Raising a lower bound with batches of operators: 8 electrons in 6 orbitals of Co(CO)₄⁻

Co(CO)₄⁻, tetrahedral at the metal. Bond lengths in Å: C4–O5 1.15. We keep 8 electrons in 6 localized RHF/6-31G orbitals, and freeze the other 76. Filled in the mean field: 1 = sp(C4), 2 = π(C4–O5), 3 = π′(C4–O5), 4 = dxz(Co). Empty: 5 = π*(C4–O5), 6 = π*′(C4–O5).

Let a_p and b_p remove an up and a down electron from orbital p, and E_pq = a_p†a_q + b_p†b_q. Then H = Σ h_pq E_pq + ½ Σ (pq|rs) (E_pq E_rs − δ_qr E_ps) is defined by these rounded integrals, with h_pq = h_qp and (pq|rs) = (qp|rs) = (rs|pq). Any others are set to zero. That can drop small repulsion integrals. With that and the rounding, this H is only a model of the active space. Energies are in millihartree.
h11 = −3125, h22 = −3324, h33 = −3323, h44 = −2194, h55 = −2830, h66 = −2828, h12 = 1, h14 = −163, h15 = 2, h16 = −2, h23 = −1, h24 = 47, h25 = 83, h26 = −4, h34 = −52, h35 = −4, h36 = 84, h45 = 87, h46 = −97, h56 = −15
(11|11) = 607, (11|22) = 346, (11|33) = 346, (11|44) = 334, (11|55) = 478, (11|66) = 478, (22|22) = 647, (22|33) = 591, (22|44) = 199, (22|55) = 469, (22|66) = 441, (33|33) = 647, (33|44) = 199, (33|55) = 441, (33|66) = 469, (44|44) = 547, (44|55) = 314, (44|66) = 315, (55|55) = 510, (55|66) = 471, (66|66) = 510
(12|12) = 14, (13|13) = 14, (14|14) = 16, (15|15) = 59, (16|16) = 59, (23|23) = 28, (25|25) = 121, (36|36) = 121, (45|45) = 22, (46|46) = 27, (56|56) = 20
(11|14) = 41, (11|24) = −15, (11|25) = 91, (11|34) = 16, (11|36) = 91, (11|45) = −23, (11|46) = 25, (22|14) = 14, (22|25) = −124, (22|36) = −106, (22|45) = −33, (22|46) = 33, (33|14) = 15, (33|25) = −106, (33|36) = −124, (33|45) = −30, (33|46) = 37, (44|14) = 15, (44|25) = 48, (44|34) = −12, (44|36) = 48, (44|45) = 61, (44|46) = −67, (55|14) = 26, (55|25) = 25, (55|36) = 18, (55|45) = −21, (55|46) = 19, (66|14) = 26, (66|25) = 18, (66|36) = 25, (66|45) = −17, (66|46) = 24
(12|15) = 28, (13|16) = 28, (14|15) = −14, (14|16) = 15, (23|56) = 14, (25|36) = 98, (45|46) = −20

E₀ is the lowest energy of this finite-basis H for 8 electrons with total spin 0. ⟨H⟩ is linear in the moments γ_pq = ⟨E_pq⟩ and Γ(pq|rs) = ⟨E_pq E_rs⟩ − δ_qr γ_ps, the spin-free one- and two-electron reduced density matrices (RDMs). As H is real, we can take the state to be real, with γ_pq = γ_qp and Γ(pq|rs) = Γ(rs|pq) = Γ(qp|sr). Minimizing ⟨H⟩ over all values of the moments that meet a chosen set of necessary conditions is a semidefinite program, and gives a lower bound (the variational 2-RDM method, or bootstrap).

Our operators are the excitations E_pq, the triplet excitations M_pq = √6 b_p†a_q, the singlet pairs S_pq = b_q a_p + b_p a_q, the triplet pairs T_pq = √6 a_q a_p, the hole pairs S† and T†, and c_p = √2 a_p and c†. The square roots only clear fractions. Averaging a state over all directions of its spin leaves γ and Γ unchanged, so we always do so, for trial states too. Then γ and Γ determine the averages of our operators' products.

The N-representability conditions that we impose are:
- Sum rules, two for the number of electrons and one for the total spin: Σ γ_pp = 8, Σ_r Γ(pq|rr) = 7γ_pq and Σ_r Γ(pr|rq) = −2γ_pq.
- Box bounds: 0 ≤ γ_pp ≤ 2, 0 ≤ Γ(pp|qq) ≤ 4, and any other γ is within ±1 and Γ within ±2.
- ⟨A†A⟩ ≥ 0 for each single operator A above.
- The square O†O has ⟨O†O⟩ ≥ 0 for every real combination O of the operators in a chosen basis, so that their moment matrix ⟨A†B⟩ is positive semidefinite. It has a block for each type of operator, and the constant 1 counts as type E. Complete blocks give the P (S, T), Q (S†, T†) and G (E, M) conditions.

This H is small enough to diagonalize, so we do that first. To make a trial state, we take the main kets of the exact lowest state, and optimize and round their amplitudes. This trial state, which we don't normalize, gives an upper bound. In its kets, pq creates the singlet pair a_p†b_q† + a_q†b_p†, and pp creates a_p†b_p†.
ψ = 500|11 22 33 44⟩ − 47|11 22 44 66⟩ − 47|11 33 44 55⟩ − 36|11 25 36 44⟩ − 25|22 33 44 55⟩ − 25|22 33 44 66⟩ + 16|11 22 36 44⟩ + 16|11 25 33 44⟩ − 12|11 22 33 46⟩ + 11|11 25 44 66⟩ + 11|11 36 44 55⟩ + 10|11 22 33 45⟩ − 10|11 22 33 66⟩ − 8|11 22 33 55⟩ + 7|11 22 33 56⟩ − 4|22 36 44 55⟩ − 4|25 33 44 66⟩ + 3|11 44 55 66⟩ + 3|22 44 55 66⟩ + 3|33 44 55 66⟩
Its energy is U ≈ −13627.971, and its correlation energy, counted from its first ket, is 60. The orbitals hold 1.99, 1.96, 1.96, 2.00, 0.05 and 0.05 electrons, each rounded separately. By the gap we mean U minus the lower bound, and by a gain or loss a rise or fall of the lower bound. We also solve with complete blocks beforehand, and use that bound and E₀ to judge our progress and decide when to stop.

We start from 61 operators, and add 9 by a quick search that, after each solve, takes the candidate with the highest estimated gain per operator. That gives this basis:
Complete blocks: c, c†
Block E: 1, E11, E14, E22, E24, E25, E33, E36, E41, E43, E44, E45, E46, E52, E55, E63, E66
Block M: M11, M14, M22, M25, M33, M36, M41, M44, M45, M46, M52, M55, M63, M66
Block S: S11, S14, S22, S25, S33, S36, S44, S55, S66
Block S†: all but S12†, S13†, S15†, S16†, S23†, S24†, S26†, S34† and S35†
Block T: T14, T25, T36
Block T†: T14†, T25†, T36†
The bound is then −13646.82.

For a large molecule, one solve for each operator is too slow, so here we add batches of up to 6. A candidate is an operator or small group that would give its block a negative eigenvalue at the minimizer, and its square is that of the lowest eigenvector. In each round we shortlist up to 80 candidates, by cheap estimates that use ψ. Choices are made before rounding, and ties or very near ties are broken arbitrarily. Gains, losses and computed bounds follow from the rounded gaps, so a very small gain or loss shows as zero. Moments, matrix entries, weights and other diagnostics are each rounded from unrounded values, so they can disagree in the last digits, or show as zero when small. Numbers are computed in floating point unless they are called proved. Proved bounds are rounded outwards, and the windows between them come from the printed numbers, as do percentages. By the minimizer we mean the optimal moments, taken near their analytic centre if they aren't unique.

If a square averages to −v at the minimizer, forcing it up to zero should raise the bound by about kv²/2, where k is its stiffness. A new operator often gains more than that, since it allows other squares too. One extra solve gives the stiffness of every square: 1/k = gᵀ(∇²Φ)⁻¹g, where g is the gradient of that average with respect to the independent moments, and Φ = −μ Σ log det is the interior-point solver's barrier, summed over the blocks and scalar inequalities, at the central path's point with μ = gap/200.

Candidates can overlap, if they push the minimizer the same way. With C_ij = g_iᵀ(∇²Φ)⁻¹g_j, the overlap of two is C_ij/√(C_ii C_jj), and a batch's joint estimate is the maximum of w·v − wᵀCw/2 over weights w ≥ 0. We fill batches in several ways: by violation per operator, by estimate per operator, by whatever adds most to the joint estimate per operator, and by estimate within each of the two most promising blocks, if that gives a full batch that is new. To offset the factors √6, we divide the violations in blocks M, T and T† by 3 before comparing them. We then solve again for each batch and keep the best. The gains of single candidates and pairs are shown only for comparison, and the pairs are mostly those with the lowest and highest overlaps.

The dual solution is a certificate: it writes ⟨H⟩ as the bound plus nonnegative terms, such as weighted squares. A term's slack is its value in ψ, so the slacks add up to the gap and show where the bound, or ψ, falls short. In a tight certificate, an operator's square can therefore have a large weight only if the operator nearly annihilates ψ. A certificate's split into squares isn't unique, so squares that we quote in different places can come from different splits.

Round 1. The gap is 18.85.
Slack in each block or other part of the certificate, leaving out any that rounds to zero: single operators 1.3, E 5.8, M 0.9, S 0.6, S† 5.3, c 0.8, c† 4.2.
Terms with most slack, taking at most one from each block: the square of S11† − 0.21 S45† − 0.15 S14† + 0.14 S66† + … with weight 39 has 3.4; the square of E33 + E22 − 0.93 E25 − 3.67 + … with weight 129 has 2.8.
The off-diagonal moments that lower the minimizer's energy most, relative to ψ, are Γ(25|36) = −0.33 (−0.27 in ψ; coefficient 196 in ⟨H⟩, counting every term with this moment), Γ(45|46) = 0.14 (0.03 in ψ; coefficient −40 in ⟨H⟩), γ46 = −0.020 (−0.044 in ψ; coefficient −194 in ⟨H⟩) and Γ(25|25) = −0.212 (−0.178 in ψ; coefficient 121 in ⟨H⟩).
The candidates in any of the batches:
add | lowest eigenvector of the enlarged matrix | eigenvalue −v | eigenvector's square in ψ | k | kv²/2 | gain
E56 | 0.7 E56 + 0.5 E66 + 0.4 E55 + 0.2 E44 + … | −1.5 | 0.09 | 7.6 | 8.6 | 3.33
E65 | 0.7 E65 + 0.5 E66 + 0.4 E55 + 0.2 E44 + … | −1.5 | 0.09 | 5.4 | 6.1 | 3.33
M26 | 0.7 M26 + 0.7 M25 + 0.2 M66 − 0.1 M22 + … | −2.0 | 0.03 | 0.015 | 0.03 | 0.00
M35 | 0.7 M35 + 0.7 M36 + 0.1 M55 − 0.08 M33 + … | −2.0 | 0.03 | 0.016 | 0.03 | 0.00
M54 | 0.6 M46 − 0.5 M14 − 0.4 M45 + 0.1 M54 + … | −0.10 | 0.092 | 120 | 0.60 | 1.03
M56 | 0.7 M56 − 0.4 M66 − 0.3 M55 + 0.3 M11 + … | −5.2 | 0.11 | 1.8 | 24 | 3.01
M64 | 0.6 M45 − 0.5 M46 + 0.5 M14 + 0.1 M64 + … | −0.11 | 0.092 | 120 | 0.73 | 1.27
M65 | 0.7 M65 − 0.4 M66 − 0.3 M55 + 0.3 M11 + … | −5.2 | 0.11 | 1.6 | 22 | 3.06
S24 | S55 − 0.1 S36 + 0.1 S24 + 0.1 S22 + … | −0.021 | 0.046 | 12 | <0.01 | 0.00
S26 | 0.7 S26 − 0.7 S25 − 0.2 S66 − 0.04 S36 + … | −1.2 | 0.05 | 0.042 | 0.03 | 0.00
S35 | 0.7 S35 − 0.7 S36 − 0.1 S55 − 0.04 S25 + … | −1.2 | 0.05 | 0.044 | 0.03 | 0.00
S45 | 0.8 S66 − 0.6 S45 − 0.2 S25 + 0.08 S33 + … | −0.056 | 0.035 | 18 | 0.03 | 0.10
S46 | 0.8 S55 + 0.6 S46 − 0.2 S36 + 0.09 S22 + … | −0.047 | 0.033 | 15 | 0.02 | 0.05
S56 | 0.7 S56 + 0.6 S66 + 0.4 S55 − 0.08 S25 + … | −2.7 | 0.03 | 9.1 | 33 | 3.61
S26† | 0.7 S26† − 0.7 S25† + 0.1 S22† + 0.06 S56† + … | −1.3 | 0.05 | 0.044 | 0.04 | 0.00
T56† | 0.8 T25† − 0.6 T36† − 0.05 T56† | −0.014 | 0.014 | 3.4 | <0.01 | 0.00
Some pairs of them:
one | other | overlap | gain from both
E65 | T56† | −0.52 | 3.88
M26 | S26 | 0.92 | 0.01
M35 | S35 | 0.93 | 0.00
M56 | S24 | 0.01 | 3.01
The batches:
filled by | candidates | sum of estimates | joint estimate | gain
most violated | S56; M65; M56; E65; E56; S26† | 93.74 | 34 | 5.21
highest estimates | S56; M56; M65; E56; E65; M64 | 94.43 | 35 | 5.56
best joint estimate | S56; S45; S46; M64; M65; T56† | 55.78 | 37 | 5.36
block S only | S56; S26; S35; S45; S46; S24 | 33.11 | 37 | 4.18
block M only | M56; M65; M64; M54; M35; M26 | 47.39 | 28 | 5.85
We keep M26, M35, M54, M56, M64 and M65.

Round 2. The gap is 13.00.
Terms with most slack: the square of E22 + 0.97 E33 − 0.94 E25 − 3.52 + … with weight 122 has 2.4; the square of S11† + 0.98 S44† + 0.39 S45† − 0.38 S25† + … with weight 20 has 1.3; the square of c4† + 0.78 c3† + 0.13 c2† + 0.1 c5† + … with weight 29 has 1.1.
Off the diagonal, the energy is lowered most by Γ(25|36) = −0.32 (−0.27 in ψ; coefficient 196 in ⟨H⟩), Γ(25|25) = −0.205 (−0.178 in ψ; coefficient 121 in ⟨H⟩) and Γ(36|36) = −0.202 (−0.178 in ψ; coefficient 121 in ⟨H⟩).
The candidates in any of the batches:
add | eigenvector | −v | in ψ | k | kv²/2 | gain
E26 | 0.8 E26 − 0.5 E46 + 0.2 E55 + 0.2 E36 + … | −0.12 | 0.048 | 0.64 | <0.01 | 0.51
E35 | 0.8 E35 + 0.3 E45 + 0.3 E66 + 0.2 E25 + … | −0.085 | 0.040 | 0.30 | <0.01 | 0.38
E62 | 0.6 E22 − 0.5 E66 + 0.4 E55 + 0.2 E62 + … | −0.046 | 0.063 | 21 | 0.02 | 0.53
E65 | 0.7 E65 − 0.7 E25 + 0.2 E45 − 0.2 E63 + … | −0.072 | 0.039 | 8.4 | 0.02 | 0.39
M24 | 0.7 M24 + 0.4 M66 − 0.4 M44 − 0.1 M22 + … | −0.16 | 0.12 | 0.28 | <0.01 | 0.28
M34 | 0.6 M34 + 0.5 M44 − 0.3 M55 − 0.3 M11 + … | −0.10 | 0.078 | 0.13 | <0.01 | 0.70
M42 | 0.7 M42 + 0.5 M66 − 0.3 M22 − 0.2 M44 + … | −0.14 | 0.018 | 0.10 | <0.01 | 0.42
M43 | 0.7 M43 + 0.4 M33 − 0.3 M26 − 0.3 M55 + … | −0.11 | 0.022 | 0.11 | <0.01 | 0.28
M53 | 0.6 M55 + 0.5 M26 − 0.5 M33 − 0.2 M53 + … | −0.17 | 0.13 | 27 | 0.39 | 0.84
M62 | 0.6 M66 − 0.5 M22 + 0.5 M35 − 0.2 M62 + … | −0.21 | 0.16 | 26 | 0.57 | 1.15
S15 | 0.8 S55 + 0.6 S15 + 0.09 S25 + 0.07 S22 + … | −0.079 | 0.024 | 0.013 | <0.01 | 0.00
S46 | 0.9 S66 − 0.3 S55 + 0.2 S36 − 0.2 S46 + … | −0.0023 | 0.011 | 360 | <0.01 | 0.01
S15† | 0.7 S15† − 0.7 S11† + 0.1 S45† − 0.07 S55† + … | −0.078 | 0.0078 | 0.013 | <0.01 | 0.08
S26† | 0.7 S26† − 0.4 S46† + 0.3 S33† + 0.2 S11† + … | −0.11 | 0.055 | 0.025 | <0.01 | 0.29
S35† | 0.7 S35† + 0.4 S45† + 0.3 S22† + 0.3 S11† + … | −0.085 | 0.047 | 0.020 | <0.01 | 0.14
T12† | 0.7 T12† + 0.6 T25† − 0.3 T14† | −0.093 | 0.0003 | 0.028 | <0.01 | 0.00
T13† | 0.8 T36† − 0.6 T13† − 0.08 T14† | −0.070 | 0.0002 | 0.026 | <0.01 | 0.00
T23† | 0.7 T23† − 0.6 T25† + 0.4 T36† | −0.045 | 0.018 | 0.036 | <0.01 | 0.00
T45† | 0.7 T45† − 0.6 T36† − 0.3 T25† − 0.2 T14† | −0.056 | 0.0033 | 13 | 0.02 | 0.12
T46† | 0.7 T46† + 0.6 T36† + 0.4 T25† + 0.09 T14† | −0.057 | 0.0024 | 27 | 0.04 | 0.29
T56† | 0.7 T25† − 0.6 T36† − 0.2 T56† | −0.19 | 0.18 | 45 | 0.81 | 1.93
Some pairs of them:
one | other | overlap | gain from both
E26 | E35 | −0.28 | 1.42
E65 | T56† | 0.19 | 2.11
M42 | M43 | 0.70 | 0.95
M53 | T56† | 0.60 | 2.26
The batches:
filled by | candidates | sum of estimates | joint estimate | gain
most violated | E26; S26†; E35; S35†; S15; S15† | 0.00 | 0.01 | 1.80
highest estimates | T56†; M62; M53; T46†; E62; E65 | 1.85 | 1.1 | 3.63
best joint estimate | T56†; T46†; M62; M53; T45†; S46 | 1.83 | 1.2 | 4.08
block T† only | T56†; T46†; T45†; T12†; T13†; T23† | 0.87 | 1.0 | 3.83
block M only | M62; M53; M24; M42; M43; M34 | 0.96 | 1.0 | 4.29
We keep M24, M34, M42, M43, M53 and M62. To see why M26 and M53 go together, note that M26|11 25 36 44⟩ = −M53|11 22 33 44⟩. These kets have amplitudes −36 and 500 in ψ, so they cancel in M26 − 0.072 M53. Its square averages to 0.0074 in ψ, against 0.036 for M26 alone.

Round 3. The gap is 8.71.
Off the diagonal, the energy is lowered most by Γ(25|36) = −0.297 (−0.270 in ψ; coefficient 196 in ⟨H⟩), Γ(25|25) = −0.201 (−0.178 in ψ; coefficient 121 in ⟨H⟩) and Γ(36|36) = −0.199 (−0.178 in ψ; coefficient 121 in ⟨H⟩).
The candidates in any of the batches:
add | eigenvector | −v | in ψ | k | kv²/2 | gain
E15 | 0.8 E15 + 0.5 E66 + 0.3 E44 − 0.2 E22 + … | −0.10 | 0.038 | 0.032 | <0.01 | 0.00
E16 | 0.8 E16 − 0.5 E55 − 0.3 E44 + 0.2 E33 + … | −0.083 | 0.035 | 0.033 | <0.01 | 0.00
E34 | 0.5 E25 − 0.5 E36 − 0.3 E34 − 0.3 E44 + … | −0.0052 | 0.014 | 450 | 0.01 | 0.12
E42 | 0.7 E42 + 0.5 E41 − 0.3 E43 − 0.2 E11 + … | −0.023 | 0.0052 | 0.21 | <0.01 | 0.18
E53 | 0.6 E43 − 0.4 E55 + 0.3 E33 + 0.05 E53 + … | −0.0039 | 0.012 | 35 | <0.01 | 0.02
E54 | 0.5 E25 + 0.4 E36 + 0.4 E45 + 0.04 E54 + … | −0.0018 | 0.0077 | 11000 | 0.02 | 0.09
E62 | 0.5 E55 − 0.5 E66 + 0.4 E22 + 0.03 E62 + … | −0.0021 | 0.016 | 140 | <0.01 | 0.02
E64 | 0.4 E25 − 0.4 E46 − 0.4 E33 − 0.07 E64 + … | −0.0072 | 0.018 | 3900 | 0.10 | 0.41
E65 | 0.5 E65 + 0.5 E45 + 0.4 E66 − 0.3 E43 + … | −0.016 | 0.018 | 1.4 | <0.01 | 0.06
S15 | 0.7 S55 + 0.6 S15 + 0.08 S25 + 0.07 S22 + … | −0.10 | 0.025 | 0.0085 | <0.01 | 0.00
S16 | 0.8 S66 − 0.6 S16 + 0.1 S36 + 0.07 S33 + … | −0.090 | 0.024 | 0.0085 | <0.01 | 0.00
S45 | 0.9 S66 − 0.3 S45 + 0.2 S36 + 0.1 S55 + … | −0.0039 | 0.0089 | 950 | 0.01 | 0.02
S15† | 0.7 S15† − 0.7 S11† + 0.09 S45† − 0.07 S55† + … | −0.094 | 0.0072 | 0.0084 | <0.01 | 0.08
S16† | 0.7 S16† + 0.7 S11† + 0.08 S46† + 0.07 S66† + … | −0.084 | 0.0068 | 0.0084 | <0.01 | 0.13
T12† | 0.7 T25† + 0.7 T12† − 0.2 T14† | −0.10 | <0.001 | 0.018 | <0.01 | 0.27
T13† | 0.7 T36† − 0.6 T13† − 0.2 T14† | −0.080 | 0.0002 | 0.018 | <0.01 | 0.20
T24† | 0.8 T14† − 0.6 T24† + 0.2 T25† − 0.03 T36† | −0.031 | 0 | 12 | 0.01 | 0.16
T45† | 0.7 T45† − 0.6 T36† + 0.3 T25† − 0.2 T14† | −0.032 | 0.0033 | 110 | 0.06 | 0.10
T46† | 0.7 T46† + 0.6 T25† + 0.4 T14† − 0.1 T36† | −0.014 | 0.0024 | 110 | 0.01 | 0.03
T56† | 0.8 T25† − 0.7 T36† − 0.05 T56† | −0.014 | 0.014 | 1900 | 0.19 | 0.53
Some pairs of them:
one | other | overlap | gain from both
E15 | T12† | 0.43 | 0.27
E16 | T13† | 0.44 | 0.20
E16 | T24† | 0.00 | 0.16
E34 | E42 | −0.74 | 0.35
The batches:
filled by | candidates | sum of estimates | joint estimate | gain
most violated | S15; E15; S15†; S16; S16†; E16 | 0.00 | <0.01 | 0.53
highest estimates | T56†; E64; T45†; E54; T46†; S45 | 0.39 | 0.33 | 1.42
best joint estimate | T56†; E64; E54; T45†; E34; E42 | 0.38 | 0.35 | 1.52
block T† only | T56†; T45†; T46†; T24†; T12†; T13† | 0.27 | 0.22 | 1.68
block E only | E64; E54; E34; E62; E53; E65 | 0.13 | 0.16 | 0.86
We keep T12†, T13†, T24†, T45†, T46† and T56†.

Round 4. The gap is 7.03.
Slack by part: single operators 1.4, E 2.7, M 1.3, S 0.1, S† 1.1, T† 0.4.
Terms with most slack: the square of E25 + 0.98 E36 − 0.98 E22 + 3.49 + … with weight 95 has 1.7; the square of S11† + 0.39 S44† + 0.08 S66† + 0.08 S55† + … with weight 157 has 0.8; the square of M14 + 0.97 M36 − 0.92 M46 + 0.83 M45 + … with weight 5.5 has 0.6.
The candidates in any of the batches:
add | eigenvector | −v | in ψ | k | kv²/2 | gain
E15 | 0.8 E15 + 0.4 E66 − 0.3 E33 + 0.2 E44 + … | −0.080 | 0.034 | 0.027 | <0.01 | 0.00
E16 | 0.8 E16 − 0.4 E55 + 0.3 E22 − 0.2 E44 + … | −0.072 | 0.031 | 0.026 | <0.01 | 0.00
E54 | 0.5 E45 + 0.4 E25 + 0.4 E41 + 0.04 E54 + … | −0.0017 | 0.0076 | 10000 | 0.01 | 0.08
E56 | 0.8 E46 − 0.4 E56 − 0.2 E55 + 0.2 E33 + … | −0.0092 | 0.014 | 1.2 | <0.01 | 0.06
E64 | 0.6 E25 − 0.4 E46 − 0.3 E33 − 0.06 E64 + … | −0.0045 | 0.0080 | 7300 | 0.07 | 0.29
E65 | 0.6 E45 + 0.4 E65 + 0.4 E25 + 0.3 E66 + … | −0.010 | 0.012 | 2.2 | <0.01 | 0.05
S15 | 0.7 S55 + 0.7 S15 + 0.07 S11 + 0.07 S22 + … | −0.10 | 0.025 | 0.0068 | <0.01 | 0.00
S16 | 0.8 S66 − 0.6 S16 + 0.07 S33 + 0.07 S11 + … | −0.092 | 0.025 | 0.0069 | <0.01 | 0.00
S24 | 0.9 S55 − 0.2 S66 + 0.2 S25 + 0.016 S24 + … | −0.00051 | 0.0061 | 560 | <0.01 | 0.00
S34 | S66 + 0.2 S36 + 0.09 S33 − 0.03 S34 + … | −0.0013 | 0.0079 | 260 | <0.01 | 0.00
S45 | 0.9 S66 + 0.2 S36 − 0.2 S45 − 0.1 S55 + … | −0.0015 | 0.0072 | 930 | <0.01 | 0.00
S46 | 0.9 S55 + 0.2 S46 + 0.2 S25 − 0.2 S66 + … | −0.0021 | 0.0075 | 770 | <0.01 | 0.00
S56 | 0.9 S55 + 0.2 S25 − 0.2 S56 − 0.1 S66 + … | −0.0010 | 0.0059 | 640 | <0.01 | 0.00
S15† | 0.7 S15† − 0.7 S11† + 0.07 S45† − 0.07 S55† + … | −0.092 | 0.0068 | 0.0068 | <0.01 | 0.09
S16† | 0.7 S16† + 0.7 S11† + 0.07 S46† + 0.07 S66† + … | −0.085 | 0.0066 | 0.0067 | <0.01 | 0.08
T15† | 0.8 T15† + 0.4 T45† − 0.3 T14† + 0.3 T24† + … | −0.013 | 0.012 | 0.10 | <0.01 | 0.04
Some pairs of them:
one | other | overlap | gain from both
E65 | S15 | 0.00 | 0.05
E65 | T15† | −0.80 | 0.18
S24 | S46 | 0.50 | 0.00
S46 | S56 | 0.47 | 0.00
The batches:
filled by | candidates | sum of estimates | joint estimate | gain
most violated | S15; S16; S15†; S16†; E15; E16 | 0.00 | <0.01 | 0.49
highest estimates | E64; E54; S46; S45; S56; S34 | 0.08 | 0.09 | 0.48
best joint estimate | E64; E54; S46; E15; E65; T15† | 0.08 | 0.09 | 0.67
block E only | E64; E54; E65; E15; E16; E56 | 0.08 | 0.08 | 0.68
block S only | S46; S45; S56; S34; S24; S15 | 0.00 | <0.01 | 0.01
We keep E15, E16, E54, E56, E64 and E65.

Round 5. The gap is 6.35.
Off the diagonal, the energy is lowered most by Γ(25|36) = −0.293 (−0.270 in ψ; coefficient 196 in ⟨H⟩), Γ(15|15) = −0.14 (−0.10 in ψ; coefficient 59 in ⟨H⟩), Γ(16|16) = −0.13 (−0.10 in ψ; coefficient 59 in ⟨H⟩) and Γ(36|36) = −0.194 (−0.178 in ψ; coefficient 121 in ⟨H⟩).
The candidates in any of the batches:
add | eigenvector | −v | in ψ | k | kv²/2 | gain
E26 | 0.7 E36 + 0.7 E26 + 0.1 E16 − 0.1 E46 + … | −0.039 | 0.0074 | 0.032 | <0.01 | 0.01
E35 | 0.7 E25 + 0.7 E35 − 0.1 E36 + 0.09 E11 + … | −0.040 | 0.0067 | 0.033 | <0.01 | 0.01
E51 | 0.8 E15 + 0.3 E36 + 0.2 E55 + 0.1 E51 + … | −0.015 | 0.021 | 12 | <0.01 | 0.04
E53 | 0.6 E46 + 0.4 E14 − 0.3 E55 + 0.016 E53 + … | −0.00044 | 0.011 | 150 | <0.01 | 0.00
E61 | 0.8 E16 + 0.4 E36 − 0.2 E66 + 0.09 E61 + … | −0.014 | 0.019 | 250 | 0.02 | 0.05
E62 | 0.9 E15 − 0.2 E43 − 0.2 E45 + 0.07 E62 + … | −0.0067 | 0.026 | 20 | <0.01 | 0.01
M16 | 0.6 M25 + 0.6 M16 + 0.3 M36 − 0.2 M46 + … | −0.032 | 0.024 | 0.0059 | <0.01 | 0.01
M23 | 0.6 M23 + 0.5 M33 − 0.4 M55 + 0.4 M56 + … | −0.070 | 0.034 | 0.0050 | <0.01 | 0.03
M31 | 0.8 M36 − 0.5 M35 − 0.3 M31 − 0.1 M34 + … | −0.0081 | 0.016 | 0.29 | <0.01 | 0.00
M32 | 0.6 M32 + 0.4 M22 − 0.4 M66 + 0.4 M65 + … | −0.062 | 0.033 | 0.0058 | <0.01 | 0.03
M51 | 0.7 M11 − 0.4 M55 − 0.3 M22 − 0.08 M51 + … | −0.030 | 0.042 | 19 | 0.01 | 0.14
M61 | 0.6 M11 − 0.5 M25 − 0.3 M66 + 0.1 M61 + … | −0.049 | 0.059 | 6.5 | 0.01 | 0.14
S45 | 0.9 S66 + 0.4 S55 + 0.1 S36 − 0.1 S45 + … | −0.00085 | 0.0075 | 2100 | <0.01 | 0.01
S46 | 0.9 S55 + 0.3 S66 + 0.2 S25 + 0.2 S46 + … | −0.0012 | 0.0078 | 1500 | <0.01 | 0.01
S15† | 0.8 S15† − 0.5 S11† − 0.4 S22† − 0.1 S55† + … | −0.038 | 0.018 | 0.012 | <0.01 | 0.35
S16† | 0.8 S16† + 0.5 S33† + 0.3 S11† + 0.1 S66† + … | −0.031 | 0.017 | 0.0064 | <0.01 | 0.35
S35† | 0.7 S35† + 0.6 S25† + 0.2 S11† − 0.1 S36† + … | −0.022 | 0.031 | 0.027 | <0.01 | 0.00
Some pairs of them:
one | other | overlap | gain from both
E26 | S15† | 0.00 | 0.37
E62 | M61 | 0.46 | 0.15
M16 | M61 | 0.44 | 0.22
M23 | M32 | −0.66 | 0.06
The batches:
filled by | candidates | sum of estimates | joint estimate | gain
most violated | E35; E26; S15†; S16†; M23; S35† | 0.00 | <0.01 | 0.67
highest estimates | E61; M51; M61; E51; S46; S45 | 0.04 | 0.04 | 0.56
best joint estimate | E61; M51; E53; M61; S46; E51 | 0.04 | 0.04 | 0.56
block E only | E61; E51; E62; E35; E26; E53 | 0.02 | 0.03 | 0.24
block M only | M51; M61; M23; M32; M31; M16 | 0.02 | 0.01 | 0.59
We keep E26, E35, M23, S15†, S16† and S35†. Since E26 puts an electron into the nearly full π(C4–O5), it nearly annihilates ψ, and its square averages to only 0.012 there. The new certificate has E26 in the square of E26 − 0.96 E22 − 0.76 E35 + 3.35 + …, with weight 1.7.

Round 6. The gap is 5.68.
The candidates in any of the batches:
add | eigenvector | −v | in ψ | k | kv²/2 | gain
E42 | 0.7 E42 + 0.4 E43 − 0.3 E41 + 0.2 E14 + … | −0.0052 | 0.0040 | 490 | 0.01 | 0.02
E62 | 0.7 E35 − 0.6 E15 + 0.3 E45 − 0.08 E62 + … | −0.010 | 0.0090 | 87 | <0.01 | 0.03
M32 | 0.5 M43 + 0.5 M32 + 0.4 M65 + 0.4 M42 + … | −0.019 | 0.0071 | 77 | 0.01 | 0.04
S12 | S55 + 0.2 S25 + 0.09 S22 + 0.024 S12 + … | −0.0011 | 0.0072 | 120 | <0.01 | 0.00
S15 | 0.8 S55 + 0.5 S15 + 0.2 S25 + 0.08 S22 + … | −0.019 | 0.016 | 98 | 0.02 | 0.02
S16 | 0.9 S66 − 0.5 S16 + 0.1 S55 + 0.09 S36 + … | −0.017 | 0.017 | 120 | 0.02 | 0.02
S45 | 0.7 S66 + 0.7 S55 − 0.1 S45 + 0.1 S36 + … | −0.00083 | 0.0072 | 2900 | <0.01 | 0.00
S46 | 0.9 S55 + 0.3 S66 + 0.2 S25 + 0.1 S46 + … | −0.00062 | 0.0069 | 2400 | <0.01 | 0.00
S56 | 0.9 S55 + 0.4 S66 + 0.1 S25 − 0.1 S56 + … | −0.00042 | 0.0068 | 3300 | <0.01 | 0.00
S12† | 0.8 S12† − 0.4 S25† − 0.3 S11† − 0.2 S44† + … | −0.021 | 0.011 | 0.025 | <0.01 | 0.04
S13† | 0.8 S13† + 0.4 S36† − 0.4 S33† + 0.2 S44† + … | −0.030 | 0.010 | 0.033 | <0.01 | 0.04
S23† | 0.8 S23† − 0.4 S44† − 0.4 S33† + 0.1 S36† + … | −0.023 | 0.0021 | 0.15 | <0.01 | 0.57
S24† | 0.7 S33† − 0.7 S24† − 0.1 S16† − 0.1 S44† + … | −0.016 | 0.0024 | 1.6 | <0.01 | 0.02
T15† | 0.7 T15† + 0.5 T45† − 0.3 T25† + 0.2 T24† + … | −0.019 | 0.011 | 65 | 0.01 | 0.11
T16† | 0.7 T16† − 0.6 T36† + 0.3 T46† − 0.2 T12† + … | −0.038 | 0.011 | 27 | 0.02 | 0.14
T23† | 0.9 T23† − 0.3 T12† − 0.2 T36† − 0.2 T13† + … | −0.040 | 0.0060 | 0.16 | <0.01 | 0.40
T26† | 0.6 T36† + 0.5 T45† + 0.3 T25† − 0.2 T26† + … | −0.0026 | 0.0025 | 1.6 | <0.01 | 0.03
T34† | 0.7 T34† − 0.5 T24† + 0.4 T13† + 0.2 T36† + … | −0.017 | 0.0008 | 25 | <0.01 | 0.04
T35† | 0.5 T45† + 0.4 T46† + 0.4 T24† + 0.1 T35† + … | −0.0015 | 0.0045 | 5.9 | <0.01 | 0.02
Some pairs of them:
one | other | overlap | gain from both
S12 | T15† | −0.32 | 0.11
S45 | S56 | 0.50 | 0.00
S46 | S56 | 0.75 | 0.00
S23† | T16† | 0.00 | 0.69
The batches:
filled by | candidates | sum of estimates | joint estimate | gain
most violated | S13†; S23†; S12†; S15; S16; S24† | 0.04 | 0.03 | 0.69
highest estimates | T16†; S15; S16; M32; T15†; E42 | 0.09 | 0.08 | 0.41
best joint estimate | T16†; S16; S15; M32; E62; T15† | 0.08 | 0.09 | 0.41
block S only | S15; S16; S45; S46; S56; S12 | 0.04 | 0.03 | 0.07
block T† only | T16†; T15†; T34†; T23†; T35†; T26† | 0.03 | 0.03 | 1.98
We keep T15†, T16†, T23†, T26†, T34† and T35†. The new certificate has T26† in the square of T26† + 0.95 T35† − 0.24 T23† − 0.14 T34† + …, with weight 37, and its cross terms with T26† supply 55 of the coefficient 168 of γ36 in ⟨H⟩.

Round 7. The gap is 3.70.
Slack by part: single operators 0.49, E 1.18, M 0.56, S 0.04, S† 0.94, T† 0.49.
Terms with most slack: the square of E36 + 0.99 E25 − 0.63 E33 + 2.18 + … with weight 179 has 0.9; the square of S23† with weight 42 has 0.5; the square of S11† − 0.64 S15† + 0.55 S44† + 0.54 S16† + … with weight 46 has 0.39.
The candidates in any of the batches:
add | eigenvector | −v | in ψ | k | kv²/2 | gain
E34 | 0.8 E25 − 0.3 E33 + 0.2 E36 + 0.1 E34 + … | −0.00085 | 0.0021 | 34000 | 0.01 | 0.08
E42 | 0.7 E15 + 0.4 E42 − 0.4 E41 − 0.3 E45 + … | −0.00031 | 0.0049 | 3400 | <0.01 | 0.00
E51 | 0.9 E15 − 0.3 E45 − 0.3 E46 + 0.06 E51 + … | −0.0059 | 0.0047 | 790 | 0.01 | 0.07
E53 | 0.8 E16 + 0.4 E26 − 0.3 E46 − 0.05 E53 + … | −0.0020 | 0.0063 | 260 | <0.01 | 0.01
E61 | 0.9 E16 + 0.2 E25 − 0.2 E45 + 0.07 E61 + … | −0.0063 | 0.0048 | 190 | <0.01 | 0.08
E62 | 0.7 E15 − 0.6 E45 − 0.3 E35 + 0.04 E62 + … | −0.0013 | 0.0052 | 140 | <0.01 | 0.01
M32 | 0.8 M35 + 0.4 M45 + 0.3 M32 + 0.2 M65 + … | −0.0050 | 0.0032 | 830 | 0.01 | 0.04
M61 | 0.6 M11 − 0.5 M25 − 0.3 M66 + 0.04 M61 + … | −0.0076 | 0.0081 | 160 | <0.01 | 0.10
S12 | S55 + 0.3 S25 + 0.09 S22 + 0.03 S12 + … | −0.0020 | 0.0062 | 65 | <0.01 | 0.00
S15 | 0.8 S55 + 0.4 S15 + 0.2 S25 + 0.2 S66 + … | −0.013 | 0.012 | 150 | 0.01 | 0.02
S16 | 0.9 S66 − 0.4 S16 + 0.2 S36 + 0.09 S33 + … | −0.011 | 0.012 | 160 | 0.01 | 0.02
S45 | 0.9 S55 + 0.3 S66 + 0.2 S25 − 0.08 S45 + … | −0.00030 | 0.0034 | 6000 | <0.01 | 0.00
S46 | 0.9 S55 + 0.3 S25 + 0.1 S46 + 0.09 S22 + … | −0.00060 | 0.0047 | 3100 | <0.01 | 0.00
S56 | 0.9 S55 + 0.3 S25 − 0.1 S56 − 0.1 S36 + … | −0.00036 | 0.0046 | 2600 | <0.01 | 0.00
S12† | 0.7 S12† − 0.4 S25† + 0.4 S22† − 0.2 S44† + … | −0.012 | 0.0059 | 0.0066 | <0.01 | 0.03
S13† | 0.8 S13† + 0.4 S36† + 0.3 S44† + 0.2 S11† + … | −0.010 | 0.0063 | 0.0091 | <0.01 | 0.02
S23† | 0.9 S23† − 0.3 S44† − 0.2 S35† + 0.2 S33† + … | −0.015 | 0.0008 | 0.039 | <0.01 | 0.74
Some pairs of them:
one | other | overlap | gain from both
E51 | S23† | 0.00 | 0.80
E61 | E62 | 0.92 | 0.09
E61 | M61 | −0.51 | 0.14
S45 | S46 | 0.72 | 0.00
The batches:
filled by | candidates | sum of estimates | joint estimate | gain
most violated | S23†; S15; S12†; S16; S13†; E61 | 0.02 | 0.02 | 0.84
highest estimates | E51; E34; S15; M32; S16; M61 | 0.05 | 0.06 | 0.31
best joint estimate | E51; E34; M32; S16; S15; M61 | 0.05 | 0.06 | 0.31
block E only | E51; E34; E61; E53; E42; E62 | 0.02 | 0.03 | 0.30
block S only | S15; S16; S46; S45; S56; S12 | 0.02 | 0.02 | 0.05
We keep E61, S15, S16, S12†, S13† and S23†. Note that E16|22 33 44 66⟩ = E61|11 22 33 44⟩. These kets have amplitudes −25 and 500 in ψ, so they cancel in E16 + 0.05 E61. Its square averages to 0.00041 in ψ, against 0.0053 for E16 alone.

Round 8. The gap is 2.864.
The candidates in any of the batches:
add | eigenvector | −v | in ψ | k | kv²/2 | gain
E32 | 0.6 E16 − 0.5 E32 + 0.4 E15 − 0.3 E65 + … | −0.0034 | 0.0024 | 24 | <0.001 | 0.008
E34 | 0.8 E25 + 0.4 E36 − 0.2 E33 + 0.1 E34 + … | −0.00075 | 0.0021 | 49000 | 0.014 | 0.082
E42 | 0.6 E41 − 0.5 E15 − 0.3 E42 + 0.3 E16 + … | −0.00021 | 0.0031 | 7300 | <0.001 | 0.002
E51 | 0.9 E15 − 0.3 E46 − 0.2 E45 + 0.06 E51 + … | −0.0046 | 0.0039 | 3500 | 0.037 | 0.052
E53 | 0.8 E26 − 0.3 E15 − 0.3 E46 − 0.07 E53 + … | −0.0012 | 0.0044 | 3300 | 0.002 | 0.005
E62 | 0.6 E35 − 0.4 E41 + 0.4 E15 − 0.05 E62 + … | −0.0017 | 0.0031 | 2500 | 0.004 | 0.011
M12 | 0.5 M22 + 0.4 M55 − 0.3 M44 − 0.3 M12 + … | −0.0032 | 0.0043 | 1.6 | <0.001 | 0.013
M15 | 0.5 M15 − 0.4 M25 − 0.4 M56 − 0.3 M23 + … | −0.014 | 0.011 | 210 | 0.021 | 0.065
M31 | 0.5 M25 − 0.5 M36 + 0.3 M23 + 0.2 M31 + … | −0.0028 | 0.011 | 14 | <0.001 | 0.008
M32 | 0.5 M65 + 0.5 M32 − 0.4 M23 − 0.4 M56 + … | −0.012 | 0.016 | 430 | 0.031 | 0.053
M51 | 0.7 M11 − 0.4 M55 − 0.3 M22 − 0.03 M51 + … | −0.0063 | 0.0088 | 1800 | 0.036 | 0.089
M61 | 0.7 M11 − 0.4 M66 − 0.3 M42 + 0.03 M61 + … | −0.0045 | 0.0056 | 2200 | 0.022 | 0.072
S24† | 0.7 S24† − 0.5 S33† − 0.3 S14† + 0.3 S23† + … | −0.0066 | 0.00087 | 0.028 | <0.001 | 0.026
S26† | 0.6 S26† − 0.5 S35† + 0.3 S12† − 0.3 S16† + … | −0.015 | 0.0017 | 0.038 | <0.001 | 0.262
S34† | 0.7 S34† + 0.5 S15† + 0.3 S33† + 0.2 S23† + … | −0.0035 | 0.0033 | 0.031 | <0.001 | 0.025
Some pairs of them:
one | other | overlap | gain from both
E42 | E51 | 0.31 | 0.053
E51 | M15 | 0.42 | 0.094
M12 | S24† | −0.96 | 0.037
M31 | S34† | 0.99 | 0.034
The batches:
filled by | candidates | sum of estimates | joint estimate | gain
most violated | S26†; S24†; E51; M15; M32; S34† | 0.089 | 0.069 | 0.480
highest estimates | E51; M51; M32; M61; M15; E34 | 0.161 | 0.12 | 0.406
best joint estimate | E51; M32; M51; E34; M61; M15 | 0.161 | 0.12 | 0.406
block M only | M51; M32; M61; M15; M31; M12 | 0.110 | 0.093 | 0.297
block E only | E51; E34; E62; E53; E42; E32 | 0.057 | 0.046 | 0.242
We keep E51, M15, M32, S24†, S26† and S34†. Note that E15|22 33 44 55⟩ = E51|11 22 33 44⟩. These kets have amplitudes −25 and 500 in ψ, so they cancel in E15 + 0.05 E51. Its square averages to 0.00042 in ψ, against 0.0053 for E15 alone.

With 48 operators added, the bound is −13630.355 and the gap is 2.384. We stop here, because little is left to gain in this way.

To judge what completing one block would gain, we can add up kv²/2 over the negative eigenvectors that it would have at the last minimizer:
block | lowest eigenvalue | Σ kv²/2 | gain
E | −0.0013 | 0.028 | 0.131
M | −0.0071 | 0.068 | 0.171
S | −0.0013 | 0.001 | 0.006
T | 0.020 | 0 | 0.000
Completing every block, which gives all of P, Q and G, would leave a gap of 2.079. Adding the T1 and T2 conditions as well, ⟨O†O + OO†⟩ ≥ 0 for every cubic O, would leave 0.395.

Call an orbital full if it holds over 1.5 electrons in ψ, empty if under 0.5, and otherwise half-full. This is what the bound loses when a whole class of operators is taken out of the basis, leaving aside the constant and any linear operators:
block | takes electrons from | puts them into | operators | loss
E | full | full | 8 | 6.71
E | empty | full | 8 | 115.8
E | full | empty | 6 | 115.7
E | empty | empty | 4 | 0.013
M | full | full | 12 | 0.308
M | empty | full | 7 | 0.439
M | full | empty | 6 | 0.334
M | empty | empty | 4 | 0.126
S | full, full | – | 5 | 0.042
S | empty, full | – | 4 | 0.026
S | empty, empty | – | 2 | 0.042
S† | – | full, full | 10 | 49.0
S† | – | empty, full | 8 | 23.30
S† | – | empty, empty | 3 | 16.16
T | full, full | – | 1 | 0.000
T | empty, full | – | 2 | 0.000
T† | – | full, full | 6 | 1.81
T† | – | empty, full | 8 | 1.87
T† | – | empty, empty | 1 | 1.57

The sum-of-squares certificate for the conditions that we chose, rounded to rational numbers and verified in exact arithmetic, proves E₀ ≥ −13630.355. These are some of its main squares:
weight | operator | slack
241 | S11† + 0.06 S55† + 0.06 S36† + 0.06 S25† + … | 0.09
218 | E25 + 0.63 E36 − 0.49 E33 + 1.56 + … | 0.69
152 | M55 + 0.98 M33 + 0.98 M22 + 0.97 M66 + … | 0.05
130 | E36 − 0.4 E22 − 0.21 E33 + 1.09 + … | 0.27
78 | S33† − 0.35 S36† − 0.25 S46† + 0.18 S34† + … | 0.09
76 | S22† − 0.34 S25† + 0.1 S55† − 0.04 S24† + … | 0.11
Note that S11†|22 33 44 55⟩ = S55†|11 22 33 44⟩. These kets have amplitudes −25 and 500 in ψ, so they cancel in S11† + 0.05 S55†. Its square averages to 0.010 in ψ, against 0.020 for S11† alone.

With the trial state, we have proved −13630.355 ≤ E₀ ≤ −13627.970, a window of 2.385, or 4.0% of ψ's correlation energy. Our earlier diagonalization gave E₀ ≈ −13628.304, so the lower bound is off by 2.051 and the upper by 0.334.